Choosing N-representability conditions beyond P, Q and G: one C–C π bond and two C–N σ bonds of the molecule NC=C1NCN1 with its C3–N6 bond stretched to 1.60 Å

The molecule C₃H₇N₃ (SMILES NC=C1NCN1, with its heavy atoms numbered from the left), with its C3–N6 bond stretched from 1.43 to 1.60 Å. Bond lengths in Å: C2–C3 1.32; C3–N4 1.41. We keep 6 electrons in 6 delocalized RHF/6-31G* orbitals, named by their main parts, and freeze the other 40. Filled in the mean field: 1 = σ(C3–N4) + σ(C3–N6), 2 = σ(C3–N4) − σ(C3–N6), 3 = π(C2–C3). Empty: 4 = π*(C2–C3), 5 = σ*(C3–N6), 6 = σ*(C3–N4).

H = Σ h_pq E_pq + ½ Σ (pq|rs)(E_pq E_rs − δ_qr E_ps), where E_pq = a_p†a_q + b_p†b_q, and a and b annihilate up and down electrons. Our bounds are for this finite model, defined by these rounded integrals, with h_pq = h_qp, (pq|rs) = (qp|rs) = (rs|pq) and all others zero. Repulsion integrals under 10 were replaced by their mean field. All energies are in millihartree.
h11 = −3202, h22 = −2762, h33 = −2265, h44 = −1963, h55 = −2164, h66 = −2083, h12 = −19, h15 = −139, h16 = −241, h25 = 247, h26 = −31, h34 = 387, h56 = 4
(11|11) = 672, (11|22) = 498, (11|33) = 364, (11|44) = 395, (11|55) = 476, (11|66) = 648, (22|22) = 568, (22|33) = 343, (22|44) = 361, (22|55) = 566, (22|66) = 461, (33|33) = 475, (33|44) = 463, (33|55) = 381, (33|66) = 379, (44|44) = 478, (44|55) = 400, (44|66) = 411, (55|55) = 625, (55|66) = 453, (66|66) = 684
(12|12) = 122, (13|13) = 17, (14|14) = 23, (15|15) = 41, (16|16) = 138, (25|25) = 141, (26|26) = 51, (34|34) = 129, (35|35) = 13, (36|36) = 15, (45|45) = 18, (46|46) = 26, (56|56) = 33
(11|12) = 85, (11|15) = 43, (11|16) = 17, (11|25) = −56, (11|26) = −41, (11|34) = −113, (22|12) = −66, (22|16) = 32, (22|25) = 23, (22|26) = 18, (22|34) = −90, (22|56) = 27, (33|15) = 26, (33|16) = 69, (33|25) = −80, (33|26) = 27, (33|56) = −20, (44|15) = 32, (44|16) = 70, (44|25) = −78, (44|26) = 20, (44|56) = −13, (55|12) = −88, (55|15) = 12, (55|16) = 81, (55|26) = 44, (55|34) = −102, (55|56) = 27, (66|12) = 110, (66|15) = 44, (66|25) = −83, (66|26) = −45, (66|34) = −113, (66|56) = −16
(12|16) = −41, (12|25) = −45, (12|26) = −36, (12|56) = −35, (13|14) = −18, (13|36) = 14, (13|45) = −10, (13|46) = −19, (14|36) = −16, (14|45) = 12, (14|46) = 21, (15|16) = 18, (15|25) = −54, (15|26) = −16, (15|34) = −19, (16|25) = −45, (16|26) = 61, (16|34) = −36, (25|34) = 29, (25|56) = 33, (35|45) = −14, (36|46) = −18

How cheaply can we bound the energy E of the lowest singlet to within 0.2? The variational 2-RDM (two-electron reduced density matrix) lower bound, or bootstrap, is a semidefinite program. Its unknowns are the one- and two-body moments (expectation values), and it minimizes ⟨H⟩ under conditions that the true state meets. The moments that it finds, the minimizer, need not be those of any state. They can be taken real, and averaged over spin rotations and the changes of orbitals' signs that leave H unchanged. We start with the sum rules ⟨N⟩ = 6, ⟨E_pq N⟩ = 6⟨E_pq⟩ and ⟨S²⟩ = 0, and with ⟨O†O⟩ ≥ 0 for every O that removes two electrons (the P condition), adds two (Q) or moves one (G). At each step we try further conditions, going on to larger ones, up to a limit, if none gains much. We shortlist them by their results, and from that list keep the cheapest that meets the target, or else the cheapest that gains at least nine tenths as much as the best.

For orbital 1, say, α1 = a1†a1, β1 = b1†b1, α1′ = 1 − α1, n1 = E11, m1 = 2 − n1, S1 is its spin, and z1, s1 and d1 project on zero, single and double occupation. A configuration lists the number of electrons in each orbital. The upper bound comes from a trial state, here the lowest singlet eigenvector, at −10259.927. Its main configurations, with their weights rounded down, are 222000 95.5%, 220200 2.2%, 202020 0.86%, 022002 0.33%, 112020 0.20%, 112002 0.19%. Numbers are computed in floating point unless they are called proved. Proved bounds are rounded outwards. Unproved energies and gains can be off by 1 in their last digit, as we round them so that they add up. Working uses the printed numbers, an expectation value given without working uses the unrounded moments, and a 0 may be a small number rounded.

Step 1. P, Q and G give −10264.372, which leaves a gap of 4.445. We show a few of the moments, rounded, in units of 10⁻⁴. We mostly pick ones that differ a lot from the trial state's, or that a test below depends on.
moment | meaning | trial state | minimizer
z3 | π(C2–C3) empty | 235 | 253
m1n4 | holes in orbital 1 times electrons in π*(C2–C3) | 27 | 170
m3n4 | holes in π(C2–C3) times electrons in π*(C2–C3) | 963 | 1026
m3n5 | holes in π(C2–C3) times electrons in σ*(C3–N6) | 28 | 253
n4n5 | electrons in π*(C2–C3) times electrons in σ*(C3–N6) | 26 | 248
S1·S3 | spin correlation of orbital 1 and π(C2–C3) | −9 | −19
E41E63 | electrons from orbital 1 to π*(C2–C3) and from π(C2–C3) to σ*(C3–N4) | 213 | 522
Against the trial state, the minimizer changes the terms of H that move no electrons by +4.95. Among the others, it saves most on moving two electrons from orbital 1 and π(C2–C3) to π*(C2–C3) and σ*(C3–N4) (−1.80), then a pair from orbital 1 to σ*(C3–N4) (−1.41), then a pair from orbital 2 to σ*(C3–N6) (−1.28).
With K = n4 + n5 + n6 electrons excited, ⟨K(K − 1)⟩/⟨K⟩ would be 1 for double excitations alone. It is 1.06 in the trial state and 1.91 in the minimizer, whose excitations come in larger bunches.

Erdahl's T1 condition is ⟨O†O + OO†⟩ ≥ 0 for any sum O of products of three annihilators. The three-body terms cancel. T2 is like T1, but for products of a creator followed by two annihilators. The negative eigenvalues of the whole T1 matrix, over spin orbitals, add up to −1248 in those units, with most weight on products of the orbitals 256 (9%), 134 (8%), 146 (7%) and 235 (6%). Those of T2 add up to −5844, led by 4†34 (4%), 4†25 (3%), 3†34 (3%) and 3†16 (3%).

To find the numbered tests, we scan thousands of simple inequalities at the minimizer, and pick a few that it breaks, favouring short ones with a large estimated gain. For contrast, we sometimes add one that it meets.

(1) X = α1′ + α3′ − α4 takes integer values, so X(X − 1) ≥ 0.
⟨½X(X − 1)⟩ = ⟨α4 + α1′α3′ − α1′α4 − α3′α4⟩ = 262 + 29 − 39 − 260 = −8, which is impossible. The trial state gives 0.1.

(2) The spin of π(C2–C3) can't pair fully with orbital 1 and π*(C2–C3) at once. They have spin j ≤ 1, and its product with a spin ½ is at least −(j + 1)/2. So S3·(S1 + S4) ≥ −s3.
⟨s3 + S1·S3 + S3·S4⟩ = 18 + (−19) + (−9) = −10, which is impossible. The trial state gives 4. Mixing in 10/14 ≈ 71% of the trial state would repair it, so alone it can close at most that much of the gap.

T2′ extends T2 by letting each of its two squares add its own single annihilators, on any of the same orbitals, to O. Braces limit O to some orbitals. Three sets in braces give the orbitals for each of O's three factors. Doublet or quartet limits O to that spin. We can ask that a few orbitals have a positive reduced density matrix, with only the electron numbers and spins that the other orbitals can complete. Its higher moments are new unknowns, shared with any other condition on those orbitals. A triangle inequality says that the probabilities of an occupation pattern on three spin orbitals and of its opposite have a nonnegative sum.
A condition's cost is its number of Lagrange multipliers: one for an equation or inequality, and r(r + 1)/2 for each spin block with r rows, which makes 2034 for P, Q and G. Its least eigenvalue is that of its matrix at the current minimizer, in the moments' units, with a row for each distinct product of operators. Its gain is the rise in the bound when we add it and solve again. A density matrix has a row for each allowed state. Higher moments are chosen to make the least eigenvalue as large as possible, even where kept conditions share them.
To search for good orbitals for a type of condition, we estimate the gains of many choices, solve with up to three of the most promising, and list the best. Other candidates may just take the orbitals of a numbered test. In all we solve with 19 conditions, and list 9.
condition | cost | least eigenvalue | gain
(2) alone | 1 | – | 0.034
(1) alone | 1 | – | 0.064
quartet T2 on {1,2,5} | 45 | −13 | 0.275
(2) for every choice of orbitals | 60 | – | 0.076
density matrix of {1,2,6} | 105 | −1.1 | 0.611
doublet T2 on {1,2,3,5,6}†{3}{2,3,4} | 325 | −26 | 0.759
T1 on {1,2,3}{4,5,6}{4,5,6} | 423 | −37 | 2.117
all triangle inequalities | 440 | −8.4 | 0.071
T2′ on {3,4,6}†{1,3}{1,4} | 480 | −11 | 0.618
We keep T1 on {1,2,3}{4,5,6}{4,5,6}, and the gap falls to 2.328.

Step 2.
moment | meaning | trial state | minimizer
m1m3 | holes in orbital 1 times holes in π(C2–C3) | 23 | 91
m2m3 | holes in orbital 2 times holes in π(C2–C3) | 22 | 176
m2n4 | holes in orbital 2 times electrons in π*(C2–C3) | 23 | 179
m3n4 | holes in π(C2–C3) times electrons in π*(C2–C3) | 963 | 1015
E61E43 | electrons from orbital 1 to σ*(C3–N4) and from π(C2–C3) to π*(C2–C3) | 460 | 645
⟨K(K − 1)⟩/⟨K⟩ is 1.68, against 1.06 in the trial state.

The negative eigenvalues of T1 add up to −632, led by 146 (9%), 235 (8%), 134 (7%) and 345 (7%). Those of T2 add up to −3121, led by 4†34 (4%), 3†16 (3%), 2†16 (3%) and 4†25 (3%).

(3) This tests the amplitude for moving a pair from orbital 1 to π(C2–C3) with the T2 operators u = b1†a3a4, v = b3†a3a6 and w = b3†a1a4, writing (u,v) for ⟨u†v + vu†⟩.
(u,u) = ⟨β1′α3α4 + β1α3′α4′⟩ = ⟨α3′ − β1′α3′ + β1′α4 − α3′α4⟩ = 263 − 27 + 25 − 258 = 3
(v,v) = ⟨α3β3′α6 + α3′β3α6′⟩ = ⟨α3′ − α3′β3′ − α3′α6 + β3′α6⟩ = 263 − 250 − 28 + 32 = 17
(w,w) = ⟨α1β3′α4 + α1′β3α4′⟩ = ⟨α1′ − α1′β3′ − α1′α4 + β3′α4⟩ = 76 − 27 − 22 + 250 = 277
(u,v) = ⟨−a6†b1†b3a4⟩ = −2
(u,w) = ⟨−a3†b3†b1a1⟩ = −41
(v,w) = ⟨a3†a6†a4a1⟩ = 55
For O = 4u − 2v + w, (O,O) = 16(3) + 4(17) + 277 − 16(−2) + 8(−41) − 4(55) = −123, which is impossible. The trial state gives 95.

(4) This tests the amplitude for moving a pair from orbital 1 to π(C2–C3) with the T1 operators u = a3b3a4, v = a3a4b4 and w = a1b1a4.
(u,u) = ⟨α3β3α4 + α3′β3′α4′⟩ = ⟨α4 + α3′β3′ − α3′α4 − β3′α4⟩ = 261 + 250 − 258 − 250 = 3
(v,v) = ⟨α3α4β4 + α3′α4′β4′⟩ = ⟨α3′ − α3′α4 − α3′β4 + α4β4⟩ = 263 − 258 − 250 + 248 = 3
(w,w) = ⟨α1β1α4 + α1′β1′α4′⟩ = ⟨α4 + α1′β1′ − α1′α4 − β1′α4⟩ = 261 + 49 − 22 − 25 = 263
(u,v) = ⟨b4†b3α3′ − b4†b3α4⟩ = −5 − (−10) = 5
(u,w) = ⟨a3†b3†b1a1⟩ = 41
(v,w) = ⟨−a3†b4†b1a1⟩ = −5
For O = 6u − 4v − w, (O,O) = 36(3) + 16(3) + 263 − 48(5) − 12(41) + 8(−5) = −353, which is impossible. The trial state gives 143.

We solve with 15 conditions, and list 8.
condition | cost | least eigenvalue | gain
(3) with any coefficients | 6 | −5.4 | 0.084
(4) with any coefficients | 6 | −6.3 | 0.099
density matrix of {1,2,6} | 105 | −0.95 | 0.271
T1 on {1,3}{4,6}{1,3,4} | 115 | −11 | 0.237
T2′ on {1,5,6}†{3}{4} | 142 | −13 | 0.087
T2 on {1,3}†{1,3}{4,6} | 172 | −6.1 | 0.104
quartet T2 on {1,3,4,6} | 300 | −12 | 0.435
T2 on {3,4}†{1,6}{1,2,5,6} | 355 | −19 | 0.321
We keep quartet T2 on {1,3,4,6}, and the gap falls to 1.893.

Step 3.
moment | meaning | trial state | minimizer
m2m3 | holes in orbital 2 times holes in π(C2–C3) | 22 | 139
m2n4 | holes in orbital 2 times electrons in π*(C2–C3) | 23 | 132
n4n5 | electrons in π*(C2–C3) times electrons in σ*(C3–N6) | 26 | 112
E41E54 | electrons from orbital 1 to π*(C2–C3) and from π*(C2–C3) to σ*(C3–N6) | 0 | −34
E61E43 | electrons from orbital 1 to σ*(C3–N4) and from π(C2–C3) to π*(C2–C3) | 460 | 609
⟨K(K − 1)⟩/⟨K⟩ is 1.51, against 1.06 in the trial state.

The negative eigenvalues of T1 add up to −477, led by 235 (10%), 146 (9%), 134 (9%) and 345 (8%). Those of T2 add up to −2185, led by 4†34 (4%), 4†25 (3%), 2†16 (3%) and 3†16 (3%).

(5) This tests the amplitude for moving an electron from orbital 1 to σ*(C3–N6) with the T2 operators u = a1†a3a4, v = b1†a3b4, w = a5†a3a4 and x = b5†a3b4.
(u,u) = ⟨α1′α3α4 + α1α3′α4′⟩ = ⟨α3′ − α1′α3′ + α1′α4 − α3′α4⟩ = 258 − 11 + 14 − 252 = 9
(v,v) = ⟨β1′α3β4 + β1α3′β4′⟩ = ⟨α3′ − β1′α3′ + β1′β4 − α3′β4⟩ = 258 − 19 + 14 − 245 = 8
(w,w) = ⟨α3α4α5′ + α3′α4′α5⟩ = ⟨α4 − α3′α4 + α3′α5 − α4α5⟩ = 256 − 252 + 30 − 28 = 6
(x,x) = ⟨α3β4β5′ + α3′β4′β5⟩ = ⟨β4 − α3′β4 + α3′β5 − β4β5⟩ = 256 − 245 + 30 − 28 = 13
(u,v) = ⟨a1†b4†b1a4⟩ = −4
(u,w) = ⟨a5†a1α3′ − a5†a1α4⟩ = 3 − 7 = −4
(u,x) = ⟨a4†b5†b4a1⟩ = −10
(v,w) = ⟨a5†b4†b1a4⟩ = −10
(v,x) = ⟨b5†b1α3′ − b5†b1β4⟩ = −4 − 7 = −11
(w,x) = ⟨a4†b5†b4a5⟩ = 0
For O = u + v + w + x, (O,O) = 9 + 8 + 6 + 13 + 2(−4) + 2(−4) + 2(−10) + 2(−10) + 2(−11) + 2(0) = −42, which is impossible. The trial state gives 28.9. So alone it can close at most 42/70.9 ≈ 59% of the gap.

We solve with 17 conditions, and list 8.
condition | cost | least eigenvalue | gain
(5) alone | 1 | – | 0.038
T2 on {1,5}†{3}{4} | 13 | −12 | 0.043
quartet T2 on {2,3,4} | 45 | −6.3 | 0.059
T1 on {5,6}{1,2,5}{1,2,5} | 130 | −12 | 0.235
T2 on {1,2,5,6}†{3,4}{3,4} | 146 | −20 | 0.198
T2 on {3,4}†{1,6}{1,2,5,6} | 355 | −12 | 0.174
T2′ on {1,5}†{2,5}{1,5,6} | 520 | −5.2 | 0.063
doublet T1 on {5,6}{1,2,3,5}{1,2,3,6} | 528 | −15 | 0.482
We keep doublet T1 on {5,6}{1,2,3,5}{1,2,3,6}, and the gap falls to 1.411.

Step 4. The unit is now 10⁻⁵.
moment | meaning | trial state | minimizer
d4 | π*(C2–C3) doubly occupied | 2356 | 2408
m2m3 | holes in orbital 2 times holes in π(C2–C3) | 224 | 1288
m2n4 | holes in orbital 2 times electrons in π*(C2–C3) | 226 | 1283
E41E54 | electrons from orbital 1 to π*(C2–C3) and from π*(C2–C3) to σ*(C3–N6) | 4 | −329
E61E43 | electrons from orbital 1 to σ*(C3–N4) and from π(C2–C3) to π*(C2–C3) | 4602 | 5697
Against the trial state, the minimizer changes the terms of H that move no electrons by +1.85. Among the others, it saves most on moving two electrons from orbital 1 and π(C2–C3) to π*(C2–C3) and σ*(C3–N4) (−1.06), then a pair from orbital 2 to σ*(C3–N6) (−0.51), then two electrons from orbitals 1 and 2 to σ*(C3–N4) (−0.46).
⟨K(K − 1)⟩/⟨K⟩ is 1.48, against 1.06 in the trial state.

The negative eigenvalues of T1 add up to −3539, led by 235 (11%), 146 (10%), 345 (10%) and 134 (9%). Those of T2 add up to −16280, led by 4†34 (5%), 3†34 (4%), 4†25 (3%) and 1†34 (3%).

(6) This tests the amplitude for moving two electrons from orbital 2 and π*(C2–C3) to π(C2–C3) and σ*(C3–N6) with the T2 operators u = b4†a4a5, v = b6†a5a6, w = b4†a1a4 and x = b3†a2a4.
(u,u) = ⟨α4β4′α5 + α4′β4α5′⟩ = ⟨β4 − α4β4 + α4α5 − β4α5⟩ = 136
(v,v) = ⟨α5α6β6′ + α5′α6′β6⟩ = ⟨β6 + α5α6 − α5β6 − α6β6⟩ = 70
(w,w) = ⟨α1α4β4′ + α1′α4′β4⟩ = ⟨α4 − α1′α4 + α1′β4 − α4β4⟩ = 183
(x,x) = ⟨α2β3′α4 + α2′β3α4′⟩ = ⟨α2′ − α2′β3′ − α2′α4 + β3′α4⟩ = 3151
(u,v) = ⟨a4†b6†b4a6⟩ = 82
(u,w) = ⟨−a5†a1α4 + a5†a1β4⟩ = −84
(u,x) = ⟨a5†b3†b4a2⟩ = 476
(v,w) = 0
(v,x) = 0
(w,x) = ⟨−a2†b4†b3a1⟩ = 10
For O = 8u − 7v + 3w − x, (O,O) = 64(136) + 49(70) + 9(183) + 3151 − 112(82) + 48(−84) − 16(476) − 42(0) + 14(0) − 6(10) = −3960, which is impossible. The trial state gives 3234. So alone it can close at most 3960/7194 ≈ 55% of the gap.

(7) This tests the amplitude for moving an electron from orbital 1 to σ*(C3–N6) with the T1 operators u = a1a3b4, v = b1a3a4, w = a3a4b5 and x = a3b4a5.
(u,u) = ⟨α1α3β4 + α1′α3′β4′⟩ = ⟨β4 + α1′α3′ − α1′β4 − α3′β4⟩ = 41
(v,v) = ⟨β1α3α4 + β1′α3′α4′⟩ = ⟨α4 + β1′α3′ − β1′α4 − α3′α4⟩ = 43
(w,w) = ⟨α3α4β5 + α3′α4′β5′⟩ = ⟨α3′ − α3′α4 − α3′β5 + α4β5⟩ = 73
(x,x) = ⟨α3β4α5 + α3′β4′α5′⟩ = ⟨α3′ − α3′β4 − α3′α5 + β4α5⟩ = 103
(u,v) = ⟨−a1†b4†b1a4⟩ = 44
(u,w) = ⟨−a4†b5†b4a1⟩ = 84
(u,x) = ⟨−a5†a1α3′ + a5†a1β4⟩ = −75
(v,w) = ⟨−b5†b1α3′ + b5†b1α4⟩ = 0
(v,x) = ⟨−a5†b4†b1a4⟩ = 84
(w,x) = ⟨−a4†b5†b4a5⟩ = −2
For O = 2u − 2v − w + x, (O,O) = 4(41) + 4(43) + 73 + 103 − 8(44) − 4(84) + 4(−75) + 4(0) − 4(84) − 2(−2) = −808, which is impossible. The trial state gives 477. So alone it can close at most 808/1285 ≈ 63% of the gap.

We solve with 28 conditions, and list 12. From a long list like this one we also drop some at random, but never the best of all.
condition | cost | least eigenvalue | gain
(6) alone | 1 | – | 0.049
(7) alone | 1 | – | 0.040
(6) with any coefficients | 10 | −34 | 0.067
T1 on {3}{4}{1,5} | 13 | −93 | 0.041
density matrix of {1,2,6} | 105 | −3.0 | 0.076
T1 on {5,6}{1,2,5}{1,2,5} | 130 | 0.11 | 0.000
T2′ on {3,4}†{4}{1,5} | 146 | −124 | 0.035
density matrices of all pairs | 225 | 1.2 | 0.000
T2 on {1,4,5,6}†{4}{1,2,3,4} | 484 | −123 | 0.161
density matrix of {1,2,5,6} | 860 | −4.9 | 0.691
T1 on {1,2,4,5,6} | 875 | −47 | 0.266
T2′ on {3,4}†{3,4}{1,2,5,6} | 1126 | −214 | 0.131
The last addition has cut the gain of T1 on {5,6}{1,2,5}{1,2,5} from 0.235 to 0.000. We keep the density matrix of {1,2,5,6}, and the gap falls to 0.720.

Step 5.
moment | meaning | trial state | minimizer
m2m3 | holes in orbital 2 times holes in π(C2–C3) | 224 | 1095
m2n4 | holes in orbital 2 times electrons in π*(C2–C3) | 226 | 1097
m3n4 | holes in π(C2–C3) times electrons in π*(C2–C3) | 9628 | 9796
E53E45 | electrons from π(C2–C3) to σ*(C3–N6) and from σ*(C3–N6) to π*(C2–C3) | −20 | 142
E61E43 | electrons from orbital 1 to σ*(C3–N4) and from π(C2–C3) to π*(C2–C3) | 4602 | 5201
⟨K(K − 1)⟩/⟨K⟩ is 1.29, against 1.06 in the trial state.

The negative eigenvalues of T1 add up to −1224, led by 235 (12%), 345 (10%), 245 (9%) and 134 (9%). Those of T2 add up to −6513, led by 4†34 (9%), 3†34 (6%), 4†25 (4%) and 3†25 (3%).

(8) This tests the amplitude for moving a pair from orbital 1 to π(C2–C3) with the T1 operators u = a3b3a4 and v = a1b1a4.
(u,u) = ⟨α3β3α4 + α3′β3′α4′⟩ = ⟨α4 + α3′β3′ − α3′α4 − β3′α4⟩ = 14
(v,v) = ⟨α1β1α4 + α1′β1′α4′⟩ = ⟨α4 + α1′β1′ − α1′α4 − β1′α4⟩ = 2718
(u,v) = ⟨a3†b3†b1a1⟩ = 259
For O = 11u − v, (O,O) = 121(14) + 2718 − 22(259) = −1286, which is impossible. The trial state gives 775.

(9) This tests the amplitude for moving two electrons from orbital 1 and π*(C2–C3) to π(C2–C3) and σ*(C3–N4) with the T2 operators u = b4†a3a4, v = b5†a4a5, w = b6†a4a6 and x = b6†a1a4.
(u,u) = ⟨α3α4β4′ + α3′α4′β4⟩ = ⟨α4 − α3′α4 + α3′β4 − α4β4⟩ = 53
(v,v) = ⟨α4α5β5′ + α4′α5′β5⟩ = ⟨β5 + α4α5 − α4β5 − α5β5⟩ = 125
(w,w) = ⟨α4α6β6′ + α4′α6′β6⟩ = ⟨β6 + α4α6 − α4β6 − α6β6⟩ = 65
(x,x) = ⟨α1α4β6′ + α1′α4′β6⟩ = ⟨α4 − α1′α4 + α1′β6 − α4β6⟩ = 2757
(u,v) = ⟨a5†b4†b5a3⟩ = 58
(u,w) = ⟨a6†b4†b6a3⟩ = −5
(u,x) = ⟨−a3†b6†b4a1⟩ = −338
(v,w) = ⟨−a5†b6†b5a6⟩ = −55
(v,x) = ⟨a5†b6†b5a1⟩ = −2
(w,x) = ⟨−a6†a1α4 + a6†a1β6⟩ = 16
For O = 8u − 4v − 3w + x, (O,O) = 64(53) + 16(125) + 9(65) + 2757 − 64(58) − 48(−5) + 16(−338) + 24(−55) − 8(−2) − 6(16) = −1546, which is impossible. The trial state gives 1946.

(10) The spin of orbital 1 can couple to π*(C2–C3) only while that holds one electron, and S1·S4 is −¾ in a singlet and ¼ in a triplet. So S1·S4 ≤ ¼ s4.
⟨¼ s4 − S1·S4⟩ = ¼(245) − 45 = 16.25, so it holds. The trial state gives 39.

We solve with 18 conditions, and list 9.
condition | cost | least eigenvalue | gain
(8) with any coefficients | 3 | −11 | 0.032
(8) for every choice of orbitals | 120 | – | 0.032
density matrices of all pairs | 225 | 2.7 | 0.000
T2 on {4,5,6}†{4}{1,3,5,6} | 378 | −21 | 0.018
doublet T1 on {3,4,6}{1,3,4,5}{1,4,5,6} | 741 | −43 | 0.165
density matrix of {1,3,4,6} | 860 | −2.1 | 0.281
doublet T2 on {4,5,6}†{4,5}{1,2,3,4} | 1035 | −51 | 0.090
T1 on {3,4}{1,2,3,5}{1,2,4,5,6} | 1264 | −81 | 0.216
T2 on {4,5,6}†{4,5}{1,2,3,4} | 1266 | −51 | 0.095
We keep the density matrix of {1,3,4,6}, and the gap falls to 0.439.

Step 6.
moment | meaning | trial state | minimizer
d4 | π*(C2–C3) doubly occupied | 2356 | 2397
m2m3 | holes in orbital 2 times holes in π(C2–C3) | 224 | 1300
m2n4 | holes in orbital 2 times electrons in π*(C2–C3) | 226 | 1320
m3n4 | holes in π(C2–C3) times electrons in π*(C2–C3) | 9628 | 9795
E61E43 | electrons from orbital 1 to σ*(C3–N4) and from π(C2–C3) to π*(C2–C3) | 4602 | 4992
⟨K(K − 1)⟩/⟨K⟩ is 1.30, against 1.06 in the trial state.

The negative eigenvalues of T1 add up to −1002, led by 345 (13%), 235 (13%), 234 (11%) and 245 (10%). Those of T2 add up to −5791, led by 4†34 (9%), 3†34 (6%), 5†45 (4%) and 4†25 (4%).

(11) This tests the amplitude for moving two electrons from orbital 2 and π*(C2–C3) to π(C2–C3) and σ*(C3–N6) with the T2 operators u = b4†a4a5, v = b1†a3a4, w = b6†a5a6 and x = b3†a2a4.
(u,u) = ⟨α4β4′α5 + α4′β4α5′⟩ = ⟨β4 − α4β4 + α4α5 − β4α5⟩ = 109
(v,v) = ⟨β1′α3α4 + β1α3′α4′⟩ = ⟨α3′ − β1′α3′ + β1′α4 − α3′α4⟩ = 17
(w,w) = ⟨α5α6β6′ + α5′α6′β6⟩ = ⟨β6 + α5α6 − α5β6 − α6β6⟩ = 82
(x,x) = ⟨α2β3′α4 + α2′β3α4′⟩ = ⟨α2′ − α2′β3′ − α2′α4 + β3′α4⟩ = 3064
(u,v) = ⟨a5†b1†b4a3⟩ = 33
(u,w) = ⟨a4†b6†b4a6⟩ = 62
(u,x) = ⟨a5†b3†b4a2⟩ = 423
(v,w) = 0
(v,x) = ⟨−a3†b3†b1a2⟩ = 8
(w,x) = 0
For O = 7u − 6v − 5w − x, (O,O) = 49(109) + 36(17) + 25(82) + 3064 − 84(33) − 70(62) − 14(423) + 60(0) + 12(8) + 10(0) = −1871, which is impossible. The trial state gives 1151.

We solve with 26 conditions, and list 12.
condition | cost | least eigenvalue | gain
(11) with any coefficients | 10 | −18 | 0.014
density matrix of {2,3,4} | 105 | −8.4 | 0.029
T2 on {1,2,5,6}†{3,4}{3,4} | 146 | −68 | 0.027
doublet T2 on {2,4,5,6}†{4}{1,2,3} | 300 | −29 | 0.043
all triangle inequalities | 440 | 1.3 | 0.000
density matrix of {1,3,4,5} | 860 | −4.0 | 0.128
T1 on {3,4}{1,2,3,5}{1,2,4,5,6} | 1264 | −71 | 0.093
quartet T2 on {1,2,3,4,5} | 1275 | −88 | 0.066
T2′ on {2,3,4,5}†{2,3,4}{3,4,5} | 2380 | −94 | 0.023
all of T1 | 2695 | −105 | 0.137
T2′ on {1,2,3,4,5}†{3,4,5}{1,2,3,4} | 7140 | −161 | 0.081
T2 on {1,2,3,4,5,6}†{3,4,5}{1,2,3,4,6} | 14874 | −262 | 0.215
We keep T2 on {1,2,3,4,5,6}†{3,4,5}{1,2,3,4,6}, and the gap falls to 0.224.

We stop here, as the conditions have grown too costly.

These six additions cost 17845, and fall short of the target. Leaving out each addition in turn would lose 0.002, 0.000, 0.000, 0.319, 0.158 and 0.215. For comparison, P, Q and G would leave 0.622 with all of T1 at a cost of 2695, or 0.050 with all of T2′ at a cost of 30201.

For the conditions that we kept, the Lagrange multipliers write H as a constant plus terms with nonnegative expectation values (a sum-of-squares certificate, too long to print). Rounding them and the trial state, checking in exact arithmetic and rounding the result outwards proves −10260.151 ≤ E ≤ −10259.926.
Evaluating the certificate in the trial state shows where the remaining gap is, rounded so as to add up: 0.014 in P, 0.010 in Q, 0.093 in G, 0.007 in T1 on {1,2,3}{4,5,6}{4,5,6}, 0.031 in the density matrix of {1,2,5,6}, 0.013 in the density matrix of {1,3,4,6} and 0.056 in T2 on {1,2,3,4,5,6}†{3,4,5}{1,2,3,4,6}. The other conditions have under 0.001 each.